Lehmann's bounds on three ¹Σ⁺ levels of FLi¹⁰⁺ at R = 0.3 bohr

Two electrons move in the continuum around fixed nuclei: F and Li are a distance R apart, where R = 0.3. In atomic units Ĥ = h₁ + h₂ + 1/r₁₂, with h = −∇²/2 − 9/r_F − 3/r_Li. Energies omit the nuclear repulsion, 27/0.3 = 90. The point group is C∞v, of whose rotations about the z axis only multiples of 45° are used to sort the states. In the sector ¹Σ⁺ (totally symmetric), the levels are E₀ ≤ E₁ ≤ …, with each multiplet counted once. Enclose the lowest few together.

Energy bounds are rounded outwards (lower ones and ρ down, upper ones up), and certified gaps are rounded up. Heights above E₀ and their percentages come from the printed bounds.

The states of h below −6.2 are counted by the eigenvalues above 1 of its Birman–Schwinger kernel. Expanding that in 1300 Sturmians, with a bound on the rest, shows that eigenvalue number 15 is at most 0.875, so there are only 14: 6×σ + 3×π + δ. Gaussian orbitals |i⟩ approximate those, and 5×σ + 3×π + δ more, marked °, allow for correlation. Bounds on their residuals prove h ≥ Σ eᵢ|i⟩⟨i| − 6.2(1 − P), where P projects on all 27. These are the main ones used below, with their radius about the centre of charge, their mean inverse distance from each kind of centre (which shows where they sit) and their e:

orbital | √⟨r²⟩ | ⟨1/r_F⟩ | ⟨1/r_Li⟩ | e
1σ | 0.198 | 8.97 | 3.56 | −50.708
2σ | 0.419 | 3.21 | 4.42 | −20.731
3σ | 0.647 | 2.49 | 1.65 | −14.756
4σ | 1.1 | 1.37 | 1.62 | −8.620
5σ | 0.90 | 1.42 | 1.48 | −8.291
6σ | 1.4 | 1.17 | 0.90 | −6.978
7σ° | 0.89 | 2.13 | 3.34 | −2.877

Without repulsion a configuration has its bare energy, the sum of its e. A state with an electron outside P is only known to lie above −50.708 − 6.2 = −56.908, a ceiling on every bound from these orbitals. Bazley's projection restores part of the repulsion: by Cauchy–Schwarz, 1/r₁₂ is at least the operator that is (Q r₁₂ Q)⁻¹ on a set Q of configurations and 0 elsewhere, so that replacement lowers every level.

Alone in Q, a configuration is lifted by 1/⟨r₁₂⟩, which is less than its true ⟨1/r₁₂⟩, while the others stay at their bare energies. The lowest few are:

sector | configuration | bare | ⟨r₁₂⟩ | bare + 1/⟨r₁₂⟩ | ⟨1/r₁₂⟩
¹Σ⁺ | (1σ)² | −50.708 − 50.708 = −101.416 | 0.2416 | −97.28 | 5.63
¹Σ⁺ | 1σ 2σ | −50.708 − 20.731 = −71.439 | 0.4189 | −69.05 | 3.29
¹Σ⁺ | 1σ 3σ | −50.708 − 14.756 = −65.464 | 0.6007 | −63.80 | 2.34
¹Σ⁺ | 1σ 4σ | −50.708 − 8.620 = −59.328 | 1.012 | −58.34 | 1.35
¹Σ⁺ | 1σ 5σ | −50.708 − 8.291 = −58.999 | 0.8633 | −57.84 | 1.43
¹Σ⁺ | 1σ 6σ | −50.708 − 6.978 = −57.686 | 1.268 | −56.90 | 1.12
¹Σ⁺ | 1σ 7σ° | −50.708 − 2.877 = −53.585 | 0.7832 | −52.31 | 2.16

That projection supplies a ρ ≤ Eₙ. Take the lowest n Ritz functions ψ of K correlated Gaussians, with upper bounds λ and residuals r = (Ĥ − λ)ψ. If their matrix of (Ĥ − x)(Ĥ − ρ) has k negative eigenvalues, then at least k levels lie between x and ρ, so Eₙ₋ₖ > x. That is Lehmann's bound. Even with half its kinetic energy, h is certified to stay above −93. So with T the electrons' kinetic energy and any s > 0, Ĥ + c ≥ (T + s)/2 for c = 186 + s/2. Dividing the product by Ĥ + c gives a weighted bound, in which (ρ + c)μ takes the place of ‖r‖² when x is near λ, for a certified μ ≥ 2⟨r|(T + s)⁻¹|r⟩. For comparison, "one by one" estimates the gap from applying that to single functions from the top down, each taking as its ρ the better of the result for the level above and Bazley's bound on it.

¹Σ⁺ has 11·12/2 (σ⊗σ) + 6·7/2 (π⊗π) + 2·3/2 (δ⊗δ) = 90 configurations. With Q made from the lowest orbitals:

orbitals | size of Q | E₀ ≥ | E₁ ≥ | E₂ ≥ | E₃ ≥
1 | 1 | −97.278 | −71.439 | −65.464 | −59.328
2 | 3 | −97.192 | −68.992 | −65.464 | −59.328
4 | 4 | −97.175 | −68.987 | −65.464 | −59.328
5 | 7 | −97.079 | −68.982 | −63.717 | −59.328
7 | 16 | −97.059 | −68.881 | −63.712 | −58.286
14 | 28 | −97.028 | −68.875 | −63.633 | −58.284
20 | 52 | −96.876 | −68.684 | −63.496 | −58.152
27 | 90 | −96.309 | −68.432 | −63.305 | −58.069

Take n = 3, ρ = −58.07, s = 50 and c = 211. In brackets is each Ritz value's gap to its weighted lower bound, with both rounded outwards:

K | λ₀ | λ₁ | λ₂ | seconds
12 | −95.673 (2.723) | −67.424 (21.969) | −62.709 (23.371) | 0.6
24 | −95.852 (0.828) | −68.136 (4.170) | −63.155 (4.080) | 1.2
48 | −95.923 (0.089) | −68.250 (0.547) | −63.214 (0.823) | 2.7
96 | −95.9315 (0.0077) | −68.265 (0.050) | −63.225 (0.081) | 7.4
192 | −95.93220 (0.00064) | −68.2665 (0.0054) | −63.2267 (0.0070) | 22
384 | −95.932250 (0.000062) | −68.26663 (0.00075) | −63.2268 (0.0012) | 83

At K = 384, the certified gaps compare with the estimates from the matrix's diagonal alone:

level | ‖r‖²/(ρ − λ) | unweighted gap | μ(ρ + c)/(ρ − λ) | weighted gap | one by one
E₀ | 32.6/37.862250 ≈ 0.86 | 0.87 | 1.49×10⁻⁵·152.93/37.862250 ≈ 6.0×10⁻⁵ | 0.000062 | 7.7×10⁻⁵
E₁ | 33.0/10.19663 ≈ 3.2 | 3.3 | 4.94×10⁻⁵·152.93/10.19663 ≈ 0.00074 | 0.00075 | 0.0014
E₂ | 29.9/5.1568 ≈ 5.8 | 5.9 | 3.58×10⁻⁵·152.93/5.1568 ≈ 0.0011 | 0.0012 | 0.0011

level | leading configurations (uncertified) | best enclosure | height above E₀
E₀ | (1σ)² over 99% | [−95.932312, −95.932250] | —
E₁ | 1σ 2σ 99% | [−68.26738, −68.26663] | [27.664870, 27.665682] (±0.0015%)
E₂ | 1σ 3σ 98% | [−63.2280, −63.2268] | [32.704250, 32.705512] (±0.0019%)